Bottom of the lowest band, from local energies, in a hexagonal lattice with plane group p3

A particle in the infinite continuum has H = −∇² + V, where

V = 0.8 C₁ − C₂ − 0.6 C₃ + 0.4 C₄
C₁ = cos x + cos y + cos(x − y)
C₂ = sin x − sin y − sin(x − y)
C₃ = cos(2x − y) + cos(x − 2y) + cos(x + y)
C₄ = sin(2x − y) − sin(x − 2y) − sin(x + y)

The coordinates are the phases bᵢ·r of the cell's reciprocal basis, so ∇² = ∂x² + ∂x∂y + ∂y², with energies in units of ħ²b₁²/2m. Reciprocal vectors G = (h, j) have integer entries, and |G|² = h² + hj + j². Bound the least energy E₀, which is measured from V's mean.

Bounds are rounded outwards (lower ones down, upper ones up). Percentages come from the printed numbers.

Term by term V ≥ −(0.8×3 + 1×3 + 0.6×3 + 0.4×3) = −8.4, and subdividing the cell proves V ≥ v = −5.6. To improve on E₀ ≥ −5.6, write H = (∇ + ∇S)†·(∇ + ∇S) + ε, with S real and periodic. Here ε = V + ∇²S − |∇S|² is the local energy of exp(−S). The first term is nonnegative and annihilates exp(−S), so min ε ≤ E₀ ≤ max ε (Barta).

Build S from C₁, C₂, C₃ and C₄. Each symmetrized wave C below has −∇²C = tC, so its coefficient in ∇Cᵢ·∇Cⱼ is that in CᵢCⱼ times (tᵢ + tⱼ − t)/2.

wave | t | size at most
C₁ | 1 | 3
C₂ | 1 | 3
C₃ | 3 | 3
C₄ | 3 | 3
C₅ = cos 2x + cos 2y + cos(2x − 2y) | 4 | 3
C₆ = sin 2x − sin 2y − sin(2x − 2y) | 4 | 3
C₇ = cos(3x − y) + cos(2x − 3y) + cos(x + 2y) | 7 | 3
C₈ = sin(3x − y) − sin(2x − 3y) − sin(x + 2y) | 7 | 3
C₉ = cos(3x − 2y) + cos(2x + y) + cos(x − 3y) | 7 | 3
C₁₀ = sin(3x − 2y) − sin(2x + y) − sin(x − 3y) | 7 | 3
C₁₁ = cos 3x + cos 3y + cos(3x − 3y) | 9 | 3
C₁₂ = cos(4x − 2y) + cos(2x − 4y) + cos(2x + 2y) | 12 | 3
C₁₃ = sin(4x − 2y) − sin(2x − 4y) − sin(2x + 2y) | 12 | 3

C₁² = 3/2 + C₁ + C₃ + (1/2) C₅, so |∇C₁|² = 3/2 + (1/2) C₁ − (1/2) C₃ − (1/2) C₅
C₁C₂ = −C₂ + (1/2) C₆, so ∇C₁·∇C₂ = −(1/2) C₂ − (1/2) C₆
C₁C₃ = C₁ + C₅ + (1/2) C₇ + (1/2) C₉, so ∇C₁·∇C₃ = (3/2) C₁ − (3/4) C₇ − (3/4) C₉
C₁C₄ = (1/2) C₈ + (1/2) C₁₀, so ∇C₁·∇C₄ = −(3/4) C₈ − (3/4) C₁₀
C₂² = 3/2 − C₁ + C₃ − (1/2) C₅, so |∇C₂|² = 3/2 − (1/2) C₁ − (1/2) C₃ + (1/2) C₅
C₂C₃ = C₂ − C₆ + (1/2) C₈ − (1/2) C₁₀, so ∇C₂·∇C₃ = (3/2) C₂ − (3/4) C₈ + (3/4) C₁₀
C₂C₄ = −(1/2) C₇ + (1/2) C₉, so ∇C₂·∇C₄ = (3/4) C₇ − (3/4) C₉
C₃² = 3/2 + C₃ + C₁₁ + (1/2) C₁₂, so |∇C₃|² = 9/2 + (3/2) C₃ − (3/2) C₁₁ − (3/2) C₁₂
C₃C₄ = −C₄ + (1/2) C₁₃, so ∇C₃·∇C₄ = −(3/2) C₄ − (3/2) C₁₃
C₄² = 3/2 − C₃ + C₁₁ − (1/2) C₁₂, so |∇C₄|² = 9/2 − (3/2) C₃ − (3/2) C₁₁ + (3/2) C₁₂

For S = s₁C₁ + s₂C₂ + s₃C₃ + s₄C₄, ε has mean −1.5 s₁² − 1.5 s₂² − 4.5 s₃² − 4.5 s₄², and its terms include C₁ times 0.8 − s₁ − 0.5 s₁² − 3 s₁s₃ + 0.5 s₂², C₂ times −1 − s₂ + s₁s₂ − 3 s₂s₃, C₃ times −0.6 − 3 s₃ + 0.5 s₁² + 0.5 s₂² − 1.5 s₃² + 1.5 s₄² and C₄ times 0.4 − 3 s₄ + 3 s₃s₄.

The coefficients 0.8, −1, −0.2 and 2/15 would make ∇²S cancel V. Tuned for a term-by-term estimate, S = 0.61 C₁ + 0.13 C₄ gives
ε = −0.6342 + 0.00395 C₁ − C₂ − 0.3886 C₃ + 0.01 C₄ + 0.18605 C₅ + 0.11895 C₈ + 0.11895 C₁₀ + 0.02535 C₁₁ − 0.02535 C₁₂.
The waves add up to at most 5.632 in size, so E₀ ≥ −6.27, which is no better than v.

Tuned for the true minimum, S = 0.55 C₁ − 0.9 C₂ + 0.051 C₃ + 0.043 C₄ gives
ε = −1.688775 + 0.4196 C₁ − 0.4573 C₂ − 0.197878 C₃ + 0.277579 C₄ − 0.25375 C₅ − 0.495 C₆ + 0.100125 C₇ − 0.033375 C₈ − 0.015975 C₉ + 0.104325 C₁₀ + 0.006675 C₁₁ + 0.001128 C₁₂ + 0.006579 C₁₃.
Subdivision proves −2.903 ≤ ε ≤ 1.2 everywhere.

Since min ε is concave in S, it can be maximized numerically, and then proved by subdivision. The listed waves join S in order of their terms' sizes in the last ε above. The shortfall is measured from the upper end of −2.86178 ≤ E₀ ≤ −2.86177, which Ritz's method and a Schur complement give in 457 fully symmetric functions (the ground state is positive, so it has that symmetry).

waves in S | rounded coefficients of C₁, C₂, C₃, C₄ | E₀ ≥ | relative shortfall | time
C₁, C₂, C₃ and C₄ | 0.55, −0.90, 0.050, 0.043 | −2.896 | 1.2% | 42 ms
+ C₅, C₆ | 0.55, −0.88, 0.027, 0.044 | −2.894 | 1.1% | 83 ms
+ C₇, C₈, C₁₀ | 0.60, −0.95, 0.043, 0.063 | −2.8711 | 0.33% | 0.1 s
+ C₉, C₁₁, C₁₂, C₁₃ | 0.64, −1.0, 0.07, 0.07 | −2.8651 | 0.12% | 0.7 s

The dual of the first row minimizes the energy over densities subject only to the uncertainty relation ⟨−∇²⟩ ≥ (1/4) ⟨C₁⟩²/⟨3/2 + (1/2) C₁ − (1/2) C₃ − (1/2) C₅⟩ and those for other mixtures of C₁, C₂, C₃ and C₄. These means are uncertified:

mean of | relaxed density | ground state
C₁ | −1.2 | −1.2
C₂ | 2.1 | 2.1
C₃ | 1.6 | 1.6
C₄ | −0.064 | −0.028
−∇² | 1.2 | 1.2

Second-order perturbation theory gives −0.8²×(3/2)/1 − 1²×(3/2)/1 − 0.6²×(3/2)/3 − 0.4²×(3/2)/3 ≈ −2.720, which is provably too high, by about 5.0% of |E₀|.